When do the charges 1 and −1 bind the state (0,4,2)?

An electron in ℝ³ has H = −½Δ − 1/r_A + 1/r_B in atomic units, with A and B fixed R apart. In ξ = (r_A+r_B)/R and η = (r_B−r_A)/R, that state has axial angular momentum m = 2, no node in ξ and 4 nodes in η. We enclose the critical distance R* beyond which its energy E is negative.

Bounds are rounded outwards (lower ones down, upper ones up). Gaps and percentages come from the printed bounds, and the last table's shares are rounded down.

Far apart it is A's n = 7 parabolic state with n₁ = 0 and n₂ = 4, and E ≈ −1/98 + 1/R + 42/R², whose first two terms cancel at R = 98. By scaling, a level once bound stays so as R grows. At zero energy, 2r_Ar_B·H splits into X = −∂(ξ²−1)∂ + 4/(ξ²−1) and Y = −∂(1−η²)∂ + 4/(1−η²) − 2Rη. X is the hyperbolic plane's Laplacian, with the spectrum [¼, ∞). So there are infinitely many levels with 4 η nodes if Y's fifth eigenvalue β is under −¼, and none otherwise.
On series Σ (2l+1)uₗPₗ⁽²⁾(η) of associated Legendre functions, Y has the form Σ C(l+2,4)[(2l+1)(l²+l−2R)uₗ² + 2R(l+3)(uₗ−uₗ₊₁)²], C being a binomial. Dropping squares lowers every eigenvalue, setting coefficients to zero raises it, and the negative pivots of Gaussian elimination count a form's negative eigenvalues. Forms are shown rounded, but their pivots come from the exact ones.

Take R = 90, and drop the squares that reach l ≥ 14. Y + 0.25 leaves a tail ≥ 30.2 and this matrix:
l | diagonal | to l+1 | pivot
2 | 31.25 | −900 | 31.3
3 | 428.8 | −5400 | −25491
4 | 2734 | −18900 | 3878
5 | 11646 | −50400 | −80473
6 | 38448 | −113400 | 70013
7 | 106313 | −226800 | −77362
8 | 257933 | −415800 | 922834
9 | 565868 | −712800 | 378521
10 | 1.146×10⁶ | −1158300 | −196238
11 | 2.175×10⁶ | −1801800 | 9.01×10⁶
12 | 3.910×10⁶ | −2702700 | 3.55×10⁶
13 | 2.786×10⁶ | – | 727939
With 4 negative pivots, β ≥ −0.25, so R* ≥ 90.

Take R = 120, and zero the coefficients with l ≥ 14. Y + 0.25 leaves this matrix:
l | diagonal | to l+1 | pivot
2 | 31.25 | −1200 | 31.3
3 | 428.8 | −7200 | −45651
4 | 2734 | −25200 | 3869
5 | 11646 | −67200 | −152476
6 | 38448 | −151200 | 68064
7 | 106313 | −302400 | −229568
8 | 257933 | −554400 | 656271
9 | 565868 | −950400 | 97526
10 | 1.146×10⁶ | −1544400 | −8.12×10⁶
11 | 2.175×10⁶ | −2402400 | 2.47×10⁶
12 | 3.910×10⁶ | −3603600 | 1.57×10⁶
13 | 6.717×10⁶ | – | −1.54×10⁶
With 5 negative pivots, β < −0.25, so R* < 120.

With R tuned, longer cuts close in on R*:
Legendre terms | R* ≥ | R* < | gap/R* | time
6 | 45.1 | none | – | 3 ms
9 | 66.1 | none | – | 5 ms
12 | 95 | 117 | 21% | 7 ms
15 | 105.35 | 106.12 | 0.73% | 7 ms
18 | 105.9711 | 105.9722 | 0.0010% | 8 ms
21 | 105.971978 | 105.971979 | 9.4×10⁻⁷% | 9 ms
The estimate 98 was 7.5% too small. Only the dipole moment matters, so for any pair ±q its critical value is between 269.3 and 269.4 debye, at 2.541746 debye to the atomic unit.

Past 106, separation at E < 0 encloses the energy:
R | E | share of −1/98, at least | large-R series
120 | [−0.000366, −0.000365] | 3.5% | 0.00105
140 | [−0.00148, −0.00147] | 14% | −0.000918
170 | [−0.00303, −0.00302] | 29% | −0.00287
210 | [−0.00451, −0.00450] | 44% | −0.00449
320 | [−0.00666, −0.00665] | 65% | −0.00667
530 | [−0.00817, −0.00816] | 79% | −0.00817